Using the spin of an open shell in a 2-RDM bound: some out-of-plane π and unpaired electrons of NiH(CO)₃ with its Ni–H bond stretched to 3.00 Å

NiH(CO)₃, square planar at the metal, with its Ni–H bond stretched from 1.52 to 3.00 Å. Bond lengths in Å: C3–O4, C5–O6, C7–O8 1.15. We keep 7 electrons in 6 delocalized ROHF/6-31G orbitals of the doublet, named by their main parts, and freeze the other 64. Filled in the mean field: 1 = p(C5) + p(O6) + p(C7) + p(O8), 2 = p(C5) + p(O6) − p(C7) − p(O8), 3 = p(C3) + p(O4). Half filled: 4 = p(C3) − p(O4) + p(C5) + p(C7). Empty: 5 = p(C5) − p(O6) − p(C7) + p(O8), 6 = p(C3) − p(O4) − p(C5) + p(O6) − p(C7) + p(O8).

H = Σ h_pq E_pq + ½ Σ (pq|rs)(E_pq E_rs − δ_qr E_ps), where E_pq = a_p†a_q + b_p†b_q, and a and b annihilate up and down electrons. Our bounds are for this finite model, defined by these rounded integrals, with h_pq = h_qp, (pq|rs) = (qp|rs) = (rs|pq) and all others zero. Repulsion integrals under 12 were replaced by their mean field. All energies are in millihartree.
h11 = −2003, h22 = −2005, h33 = −2157, h44 = −1613, h55 = −1552, h66 = −1606, h13 = −30, h14 = 14, h16 = −25, h25 = 72, h34 = 25, h36 = 28, h46 = −46
(11|11) = 346, (11|22) = 356, (11|33) = 166, (11|44) = 202, (11|55) = 314, (11|66) = 268, (22|22) = 367, (22|33) = 150, (22|44) = 196, (22|55) = 320, (22|66) = 266, (33|33) = 593, (33|44) = 324, (33|55) = 164, (33|66) = 283, (44|44) = 286, (44|55) = 224, (44|66) = 269, (55|55) = 353, (55|66) = 296, (66|66) = 306
(12|12) = 252, (13|13) = 25, (14|14) = 21, (15|15) = 70, (16|16) = 50, (24|24) = 17, (25|25) = 76, (26|26) = 50, (34|34) = 70, (36|36) = 51, (45|45) = 41, (46|46) = 75, (56|56) = 143
(11|13) = −38, (11|14) = −28, (11|16) = 37, (11|25) = −47, (11|34) = 15, (11|46) = −51, (22|13) = −43, (22|14) = −31, (22|16) = 42, (22|25) = −53, (22|34) = 19, (22|46) = −58, (33|13) = 84, (33|16) = −17, (33|34) = −95, (33|36) = −54, (33|46) = 133, (44|13) = 25, (44|14) = 13, (44|16) = −12, (44|25) = 19, (44|36) = 14, (44|46) = 52, (55|13) = −30, (55|16) = −15, (55|25) = 19, (55|34) = 17, (55|36) = 12, (55|46) = −57, (66|16) = −12, (66|25) = 18, (66|36) = 17, (66|46) = 12
(12|15) = −56, (12|23) = −51, (12|24) = −42, (12|26) = 51, (12|35) = 15, (12|45) = 89, (12|56) = −163, (13|16) = −12, (13|25) = 14, (13|34) = −21, (13|46) = 37, (14|16) = −27, (14|25) = 36, (14|34) = 12, (14|36) = 18, (15|23) = 12, (15|24) = 34, (15|26) = −59, (15|35) = −14, (16|25) = −61, (16|34) = 13, (23|45) = −18, (23|56) = 32, (24|26) = −28, (25|36) = 15, (26|35) = 12, (34|36) = 56, (45|56) = −75

How cheaply can we narrow the window on the energy E of the lowest doublet, and how much comes from its spin alone? The variational 2-RDM (two-electron reduced density matrix) lower bound, or bootstrap, is a semidefinite program. Its unknowns are the one- and two-body moments (expectation values), and it minimizes ⟨H⟩ under conditions that the true state meets. The moments that it finds, the minimizer, need not be those of any state. They can be taken real, and averaged over spin rotations and the changes of orbitals' signs that leave H unchanged. For an open shell, averaging over rotations makes the program smaller but the bound weaker. We start with the sum rules ⟨N⟩ = 7, ⟨E_pq N⟩ = 7⟨E_pq⟩ and ⟨S²⟩ = ¾, and with ⟨O†O⟩ ≥ 0 for every O that removes two electrons (the P condition), adds two (Q) or moves one (G). Our plan from the start is to take the state with Sz = S in place of the average over rotations. In the first step we compare that with some cheap conditions, and then we set a target for the gap. At each later step we try further conditions, going on to larger ones, up to a limit, if none gains much. We shortlist them by their results, and from that list keep the cheapest that meets the target, or else the cheapest that gains at least half as much as the best.

For orbital 1, say, α1 = a1†a1, β1 = b1†b1, α1′ = 1 − α1, n1 = E11, m1 = 2 − n1, S1 is its spin, and s1 projects on single occupation. A configuration lists the number of electrons in each orbital. The upper bound comes from a trial state, here the lowest doublet eigenvector, at −9208.589. Its main configurations, with their weights rounded down, are 222100 95.5%, 112111 1.4%, 202120 0.53%, 022120 0.46%, 112210 0.32%, 202102 0.25%. Numbers are computed in floating point unless they are called proved. Proved bounds are rounded outwards. Unproved energies and gains can be off by 1 in their last digit, as we round them so that they add up. Working uses the printed numbers, an expectation value given without working uses the unrounded moments, and a 0 may be a small number rounded.

Step 1. P, Q and G give −9212.980, which leaves a gap of 4.391. We show a few of the moments, rounded, in units of 10⁻⁴. We mostly pick ones that differ a lot from the trial state's, or that a test below depends on.
moment | meaning | trial state | minimizer
s4 | orbital 4 singly occupied | 9909 | 9788
m1n5 | holes in orbital 1 times electrons in orbital 5 | 379 | 534
m2n5 | holes in orbital 2 times electrons in orbital 5 | 427 | 559
n5n6 | electrons in orbital 5 times electrons in orbital 6 | 161 | 421
S2·S4 | spin correlation of orbital 2 and orbital 4 | −3 | 41
S4·S6 | spin correlation of orbital 4 and orbital 6 | 3 | 19
E43E63 | electrons from orbital 3 to orbital 4 and from orbital 3 to orbital 6 | −500 | −663
Against the trial state, the minimizer changes the terms of H that move no electrons by +6.37. Among the others, it saves most on moving two electrons from orbital 3 to orbitals 4 and 6 (−1.83), then a pair from orbital 3 to orbital 6 (−1.25), then a pair from orbital 4 to orbital 6 (−1.10).

In this step we search separately for inequalities that involve the total spin, and reserve up to two numbered tests for them, even if other kinds of test promise more. To find the other numbered tests, we scan thousands of simple inequalities and equations at the minimizer, and pick a few that it breaks, favouring short ones with a large estimated gain. For contrast, we sometimes add one that it meets.

(1) Let T = S3 + S4, the spin of orbitals 3 and 4, and R = S − T. They must couple to spin ½, so T·S = ½(S² + T² − R²) is 0 if T² = 0, and otherwise has these ranges: T² = ¾, −¼ to ¾; T² = 2, −½ to 1. So T² − T·S ≥ 0.
⟨T·R⟩ = ⟨S1·S3 + S2·S3 + S3·S5 + S3·S6 + S1·S4 + S2·S4 + S4·S5 + S4·S6⟩ = 8 + (−15) + 3 + (−8) + 6 + 41 + (−2) + 19 = 52
With T·S = T² + T·R, ⟨T² − T·S⟩ = ⟨−T·R⟩ = −52, which is impossible. The trial state gives 14.1. Mixing in 52/66.1 ≈ 79% of the trial state would repair it, so alone it can close at most that much of the gap.

(2) While orbital 4 holds one electron, the other orbitals have spin 0 or 1, to make ½ in all. Then S4·S = ½(S² + S4² − (S − S4)²) is ¾ or −¼. So S4·S ≤ ¾ s4.
⟨S4·S⟩ = ⟨¾ s4 + S1·S4 + S2·S4 + S3·S4 + S4·S5 + S4·S6⟩ = ¾(9788) + 6 + 41 + 2 + (−2) + 19 = 7407
⟨¾ s4 − S4·S⟩ = ¾(9788) − 7407 = −66, which is impossible. The trial state gives 1.3.

(3) X = α1′ + α2′ − α5 takes integer values, so X(X − 1) ≥ 0.
⟨½X(X − 1)⟩ = ⟨α5 + α1′α2′ − α1′α5 − α2′α5⟩ = 221 + 30 − 129 − 151 = −29, which is impossible. The trial state gives 3.9.

Erdahl's T1 condition is ⟨O†O + OO†⟩ ≥ 0 for any sum O of products of three annihilators. The three-body terms cancel. T2 is like T1, but for products of a creator followed by two annihilators. T2′ extends T2 by letting each of its two squares add its own single annihilators, on any of the same orbitals, to O. Braces limit O to some orbitals. Three sets in braces give the orbitals for each of O's three factors. Doublet or quartet limits O to that spin. We can ask that a few orbitals have a positive reduced density matrix, with only the electron numbers and spins that the other orbitals can complete. Its higher moments are new unknowns, shared with any other condition on those orbitals.
A condition's cost is its number of Lagrange multipliers: one for an equation or inequality, and r(r + 1)/2 for each spin block with r rows, which makes 2034 for P, Q and G. Its least eigenvalue is that of its matrix at the current minimizer, in the moments' units, with a row for each distinct product of operators. Its gain is the rise in the bound when we add it and solve again. A density matrix has a row for each allowed state. Higher moments are chosen to make the least eigenvalue as large as possible, even where kept conditions share them.
Instead of averaging over rotations, we can take the member |ψ⟩ of the multiplet with Sz = S. Its up and down moments are then separate unknowns, the sum rules say that N↑ − 4, N↓ − 3 and S₊ = Σ a_p†b_p annihilate it, and each block has one change in Sz instead of one spin.
To search for good orbitals for a type of condition, we estimate the gains of many choices, solve with up to three of the most promising, and list the best. Other candidates may just take the orbitals of a numbered test. In all we solve with 14 conditions, and list 10.
condition | cost | least eigenvalue | gain
(1) alone | 1 | – | 0.138
(2) for every choice of orbitals | 6 | – | 0.262
(1) for every choice of orbitals | 15 | – | 0.138
(3) for every choice of orbitals | 20 | – | 0.137
density matrix of {1,2,5} | 104 | −1.8 | 0.156
quartet T1 | 210 | −39 | 0.536
T2′ on {5,6}†{1,2}{5,6} | 336 | −22 | 0.165
T2 on {4,5,6} | 423 | −32 | 0.119
density matrix of {3,4,5,6} | 846 | −1.7 | 1.571
P, Q and G for Sz = S | 5772 | – | 3.407
Taking Sz = S gains most in this table, but we put a low cap on the others' cost. Adding all of T1 instead would gain 3.529 at a cost of 2695. As planned, we take Sz = S from now on, and the gap falls to 0.984. We set a target of 0.1.

Step 2. The unit is now 10⁻⁵.
moment | meaning | trial state | minimizer
m1m3 | holes in orbital 1 times holes in orbital 3 | 105 | 772
m1n5 | holes in orbital 1 times electrons in orbital 5 | 3792 | 4412
α4 − β4 | spin density of orbital 4 | 99071 | 98800
α5 − β5 | spin density of orbital 5 | 336 | 507
E64 | an electron from orbital 4 to orbital 6 | 147 | −152

(4) This tests the amplitude for moving two electrons from orbitals 1 and 5 to orbitals 2 and 6 with the T1 operators u = b1b4b5, v = b2b4b6 and w = b1b2b4, writing (u,v) for ⟨u†v + vu†⟩.
(u,u) = ⟨β1β4β5 + β1′β4′β5′⟩ = ⟨β1′ − β1′β4 − β1′β5 + β4β5⟩ = 1896 − 573 − 976 + 191 = 538
(v,v) = ⟨β2β4β6 + β2′β4′β6′⟩ = ⟨β2′ − β2′β4 − β2′β6 + β4β6⟩ = 2005 − 516 − 706 + 236 = 1019
(w,w) = ⟨β1β2β4 + β1′β2′β4′⟩ = ⟨β4 + β1′β2′ − β1′β4 − β2′β4⟩ = 1093 + 266 − 573 − 516 = 270
(u,v) = ⟨b2†b6†b5b1⟩ = 761
(u,w) = ⟨b5†b2β1′ − b5†b2β4⟩ = 52 − 44 = 8
(v,w) = ⟨−b6†b1β2′ + b6†b1β4⟩ = −198 + 6 = −192
For O = 5u − 4v − 2w, (O,O) = 25(538) + 16(1019) + 4(270) − 40(761) − 20(8) + 16(−192) = −2838, which is impossible. The trial state gives 1402. So alone it can close at most 2838/4240 ≈ 67% of the gap.

(5) In a doublet, the spins of orbitals 5 and 6 are correlated equally along every axis, since 3 S5z S6z − S5·S6 has spin 2, which can't couple ½ to ½.
⟨3 S5z S6z − S5·S6⟩ = ⟨½ α5α6 − ½ β5α6 − ½ α5β6 + a5†b6†b5a6 + ½ β5β6⟩ = ½(376) − ½(975) − ½(1029) + 630 + ½(165) = −101.5, which is impossible.

(6) This tests the amplitude for moving an electron from orbital 4 to orbital 6 with the T2 operators u = a5†b3b4, v = a5†b3b6 and w = a6†b2b6.
(u,u) = ⟨β3β4α5′ + β3′β4′α5⟩ = ⟨β4 − β3′β4 + β3′α5 − β4α5⟩ = 1093 − 431 + 305 − 627 = 340
(v,v) = ⟨β3α5′β6 + β3′α5β6′⟩ = ⟨β6 + β3′α5 − β3′β6 − α5β6⟩ = 1527 + 305 − 406 − 1029 = 397
(w,w) = ⟨β2α6′β6 + β2′α6β6′⟩ = ⟨β6 + β2′α6 − β2′β6 − α6β6⟩ = 1527 + 976 − 706 − 844 = 953
(u,v) = ⟨b6†b4 − b6†b4β3′ − b6†b4α5⟩ = −660 − 154 − (−349) = −465
(u,w) = 0
(v,w) = ⟨−a6†b3†b2a5⟩ = 155
For O = 5u + 5v − w, (O,O) = 25(340) + 25(397) + 953 + 50(−465) − 10(0) − 10(155) = −5422, which is impossible. The trial state gives 2813.

(7) An orbital that is empty or doubly occupied acts as a spin ½ (Anderson's pseudospin), which adding a pair flips. W = ¼[(n1 − 1)(n2 − 1) + (E12² + E21²)] is a product of the pseudospins of orbitals 1 and 2. It is ¼ or −¾ if neither is singly occupied, and otherwise 0. So W ≤ ¼(1 − s2).
⟨¼(1 − s2) − W⟩ = ⟨¼ α1′ + ¼ β1′ − ¼ α1′α2′ − ¼ β1′α2′ − ¼ α1′β2′ − ¼ β1′β2′ + ½ α2′β2′ − a2†b2†b1a1⟩ = ¼(1847) + ¼(1896) − ¼(102) − ¼(1022) − ¼(1020) − ¼(266) + ½(977) − 795 = 26.75, so it holds. The trial state gives 55.

Spin-resolved P, Q and G count only the part of O|ψ⟩ whose spin equals its Sz = M ≥ 0. With O′ = [S₊, O] and O″ = [S₊, O′], its squared norm is ⟨O†O⟩ − ⟨O′†O′⟩/(2M + 2) + ⟨O″†O″⟩/(2(2M + 2)(2M + 3)). The quadrupole sum rules say that all two-body operators of spin 2 have zero expectation in a doublet.
We solve with 15 conditions, and list 11.
condition | cost | least eigenvalue | gain
(4) alone | 1 | – | 0.015
(6) with any coefficients | 6 | −109 | 0.018
T1 on {3,4,6} | 92 | −22 | 0.005
quadrupole sum rules | 120 | – | 0.116
T2′ on {1,3} | 216 | −83 | 0.005
density matrix of {1,3,4} | 218 | – | 0.034
T2′ on {1,3}†{2}{1,3} | 362 | −86 | 0.010
spin-resolved P | 786 | −62 | 0.055
spin-resolved Q | 786 | −71 | 0.021
T1 on {5,6}{1,2,3}{2,3,6} | 1280 | −120 | 0.179
spin-resolved G | 3294 | −138 | 0.221
We keep the quadrupole sum rules, and the gap falls to 0.868.

Step 3. The unit is now 10⁻⁴.
moment | meaning | trial state | minimizer
m1n6 | holes in orbital 1 times electrons in orbital 6 | 282 | 332
m3n5 | holes in orbital 3 times electrons in orbital 5 | 19 | 84
α4 − β4 | spin density of orbital 4 | 9907 | 9887
α5 − β5 | spin density of orbital 5 | 34 | 49
E61E52 | electrons from orbital 1 to orbital 6 and from orbital 2 to orbital 5 | 1227 | 1315

(8) This tests the amplitude for moving two electrons from orbitals 2 and 5 to orbitals 1 and 6 with the T1 operators u = b1b4b6 and v = b2b4b5.
(u,u) = ⟨β1β4β6 + β1′β4′β6′⟩ = ⟨β1′ − β1′β4 − β1′β6 + β4β6⟩ = 188 − 52 − 79 + 15 = 72
(v,v) = ⟨β2β4β5 + β2′β4′β5′⟩ = ⟨β2′ − β2′β4 − β2′β5 + β4β5⟩ = 200 − 46 − 116 + 16 = 54
(u,v) = ⟨b1†b6†b5b2⟩ = 68
For O = u − v, (O,O) = 72 + 54 − 2(68) = −10, which is impossible. The trial state gives 1.8.

We solve with 13 conditions, and list 9.
condition | cost | least eigenvalue | gain
(8) with any coefficients | 3 | −5.0 | 0.026
T2′ on {1,3} | 216 | −5.2 | 0.003
density matrix of {1,3,5} | 218 | – | 0.029
T1 on {5}{2,5}{1,3,4,6} | 292 | −7.9 | 0.051
T1 on {1,3,4,6} | 620 | −11 | 0.118
spin-resolved P | 786 | −2.4 | 0.036
spin-resolved Q | 786 | −4.6 | 0.022
T2′ on {1,3}†{1,3}{2,5} | 1128 | −8.8 | 0.019
spin-resolved G | 3294 | −9.5 | 0.201
We keep T1 on {1,3,4,6}, and the gap falls to 0.750.

Step 4.
moment | meaning | trial state | minimizer
m1n5 | holes in orbital 1 times electrons in orbital 5 | 379 | 425
m3n5 | holes in orbital 3 times electrons in orbital 5 | 19 | 79
α4 − β4 | spin density of orbital 4 | 9907 | 9891
α5 − β5 | spin density of orbital 5 | 34 | 45
E61E52 | electrons from orbital 1 to orbital 6 and from orbital 2 to orbital 5 | 1227 | 1305
Against the trial state, the minimizer changes the terms of H that move no electrons by +1.04. Among the others, it saves most on moving two electrons from orbitals 1 and 2 to orbitals 5 and 6 (−0.51), then a pair from orbital 3 to orbital 6 (−0.47), then a pair from orbital 1 to orbital 2 (−0.29).

(9) This tests the amplitude for moving two electrons from orbitals 1 and 5 to orbitals 2 and 6 with the T1 operators u = b1b5b6, v = b1b3b5, w = b1b4b5 and x = b2b3b6.
(u,u) = ⟨β1β5β6 + β1′β5′β6′⟩ = ⟨β1′ − β1′β5 − β1′β6 + β5β6⟩ = 188 − 94 − 78 + 13 = 29
(v,v) = ⟨β1β3β5 + β1′β3′β5′⟩ = ⟨β5 + β1′β3′ − β1′β5 − β3′β5⟩ = 194 + 14 − 94 − 12 = 102
(w,w) = ⟨β1β4β5 + β1′β4′β5′⟩ = ⟨β1′ − β1′β4 − β1′β5 + β4β5⟩ = 188 − 50 − 94 + 11 = 55
(x,x) = ⟨β2β3β6 + β2′β3′β6′⟩ = ⟨β6 + β2′β3′ − β2′β6 − β3′β6⟩ = 151 + 7 − 69 − 34 = 55
(u,v) = ⟨b6†b3β1′ − b6†b3β5⟩ = 3 − (−13) = 16
(u,w) = ⟨b6†b4β1′ − b6†b4β5⟩ = −43 − 3 = −46
(u,x) = ⟨b1†b5†b3b2⟩ = 6
(v,w) = ⟨−b4†b3β1′ + b4†b3β5⟩ = −4 + 6 = 2
(v,x) = ⟨b2†b6†b5b1⟩ = 78
(w,x) = 0
For O = 3u − 2v + 2w + 2x, (O,O) = 9(29) + 4(102) + 4(55) + 4(55) − 12(16) + 12(−46) + 12(6) − 8(2) − 8(78) + 8(0) = −203, which is impossible. The trial state gives 38.

A triangle inequality says that the probabilities of an occupation pattern on three spin orbitals and of its opposite have a nonnegative sum.
We solve with 18 conditions, and list 12.
condition | cost | least eigenvalue | gain
T2′ on {1,2} | 216 | 9.0 | 0.000
density matrix of {3,4,6} | 218 | – | 0.046
T1 on {2,3,4,6} | 620 | −7.6 | 0.022
spin-resolved P | 786 | −2.9 | 0.023
spin-resolved Q | 786 | −4.6 | 0.018
all triangle inequalities | 880 | 3.4 | 0.000
T1 on {3}{2,5,6}{1,2,3,4,6} | 1146 | −9.2 | 0.165
T1 on {1,2}{3,5}{3,4,6} | 1166 | −9.6 | 0.080
T2′ on {1,2,3}†{3}{1,2,3,4,5} | 2606 | −6.4 | 0.023
T1 on {1,2,3,5,6} | 2660 | −11 | 0.231
T1 on {1,2,3}{1,2,5}{4,5,6} | 3210 | −11 | 0.277
spin-resolved G | 3294 | −7.3 | 0.143
We keep T1 on {3}{2,5,6}{1,2,3,4,6}, and the gap falls to 0.585.

Step 5.
moment | meaning | trial state | minimizer
m1n5 | holes in orbital 1 times electrons in orbital 5 | 379 | 424
n5n6 | electrons in orbital 5 times electrons in orbital 6 | 161 | 221
α4 − β4 | spin density of orbital 4 | 9907 | 9894
α5 − β5 | spin density of orbital 5 | 34 | 40
E61E52 | electrons from orbital 1 to orbital 6 and from orbital 2 to orbital 5 | 1227 | 1316

(10) This tests the amplitude for moving an electron from orbital 4 to orbital 6 with the T1 operators u = b1b5b6, v = b1b4b5, w = b3b4b5 and x = b1b3b5.
(u,u) = ⟨β1β5β6 + β1′β5′β6′⟩ = ⟨β1′ − β1′β5 − β1′β6 + β5β6⟩ = 189 − 94 − 72 + 9 = 32
(v,v) = ⟨β1β4β5 + β1′β4′β5′⟩ = ⟨β1′ − β1′β4 − β1′β5 + β4β5⟩ = 189 − 47 − 94 + 12 = 60
(w,w) = ⟨β3β4β5 + β3′β4′β5′⟩ = ⟨β3′ − β3′β4 − β3′β5 + β4β5⟩ = 58 − 36 − 10 + 12 = 24
(x,x) = ⟨β1β3β5 + β1′β3′β5′⟩ = ⟨β5 + β1′β3′ − β1′β5 − β3′β5⟩ = 195 + 8 − 94 − 10 = 99
(u,v) = ⟨b6†b4β1′ − b6†b4β5⟩ = −46 − (−2) = −44
(u,w) = ⟨−b1†b6†b4b3⟩ = 15
(u,x) = ⟨b6†b3β1′ − b6†b3β5⟩ = 2 − (−11) = 13
(v,w) = ⟨−b3†b1 + b3†b1β4 + b3†b1β5⟩ = −25 + (−5) + 21 = −9
(v,x) = ⟨−b4†b3β1′ + b4†b3β5⟩ = −5 + 9 = 4
(w,x) = ⟨b4†b1β3′ − b4†b1β5⟩ = 7 − 18 = −11
For O = 6u + 4v − 2w − x, (O,O) = 36(32) + 16(60) + 4(24) + 99 + 48(−44) − 24(15) − 12(13) − 16(−9) − 8(4) + 4(−11) = −253, which is impossible. The trial state gives 88. So alone it can close at most 253/341 ≈ 74% of the gap.

We solve with 17 conditions, and list 12. From a long list like this one we also drop some at random, but never the best of all.
condition | cost | least eigenvalue | gain
(10) alone | 1 | – | 0.022
T1 on {5}{1,3}{3,4,6} | 302 | −4.5 | 0.031
spin-resolved P | 786 | −0.76 | 0.017
spin-resolved Q | 786 | −3.1 | 0.021
T2′ on {1,3,5} | 1896 | −1.2 | 0.001
T1 on {2,3,4,5,6} | 2660 | −5.7 | 0.057
T1 on {1,2,3}{1,2,5}{4,5,6} | 3210 | −8.3 | 0.129
spin-resolved G | 3294 | −5.5 | 0.083
T2′ on {1,2,3}†{1,2,3}{2,4,5} | 7910 | −4.2 | 0.027
all of T1 | 8610 | −12 | 0.434
T2′ on {1,3,4,6} | 9912 | −11 | 0.165
T2′ on {2,3,5,6}†{2,3,5}{1,2,3,5,6} | 18362 | −6.0 | 0.068
We keep all of T1, and the gap falls to 0.151.

Step 6. The unit is now 10⁻⁵.
moment | meaning | trial state | minimizer
m1m3 | holes in orbital 1 times holes in orbital 3 | 105 | 156
m3n5 | holes in orbital 3 times electrons in orbital 5 | 190 | 249
α1 − β1 | spin density of orbital 1 | 44 | 58
α4 − β4 | spin density of orbital 4 | 99071 | 99043
E64 | an electron from orbital 4 to orbital 6 | 147 | 106

condition | cost | least eigenvalue | gain
spin-resolved P | 786 | 2.9 | 0.000
spin-resolved Q | 786 | −1.9 | 0.004
all triangle inequalities | 880 | 17 | 0.000
spin-resolved G | 3294 | −2.7 | 0.005
T2′ on {1,3,4,6} | 9912 | −12 | 0.017
T2′ on {1,2,3,4,6}†{1,5,6}{4,5,6} | 13586 | −12 | 0.052
The last addition has cut the gain of spin-resolved P from 0.017 to 0.000. We keep T2′ on {1,2,3,4,6}†{1,5,6}{4,5,6}, and the gap falls to 0.099.

That meets the target. All three spin-resolved conditions and the quadrupole sum rules, in place of our additions, would leave 0.641. Leaving out each addition in turn would lose 0.006, 0.000, 0.000, 0.242 and 0.052. So T1 on {3}{2,5,6}{1,2,3,4,6}, the costliest that the target can spare, could now be dropped, which would save 1146 and leave a gap of 0.099. For comparison, P, Q and G for Sz = S would leave 0.161 with all of T1 at a cost of 8610, or 0.019 with all of T2′ at a cost of 109632.

For the conditions that we kept, the Lagrange multipliers write H as a constant plus terms with nonnegative expectation values (a sum-of-squares certificate, too long to print). Rounding them and the trial state, checking in exact arithmetic and rounding the result outwards proves −9208.688 ≤ E ≤ −9208.588.
Evaluating the certificate in the trial state shows where the remaining gap is, rounded so as to add up: 0.012 in Q, 0.023 in G, 0.041 in all of T1 and 0.023 in T2′ on {1,2,3,4,6}†{1,5,6}{4,5,6}. The other conditions have under 0.001 each.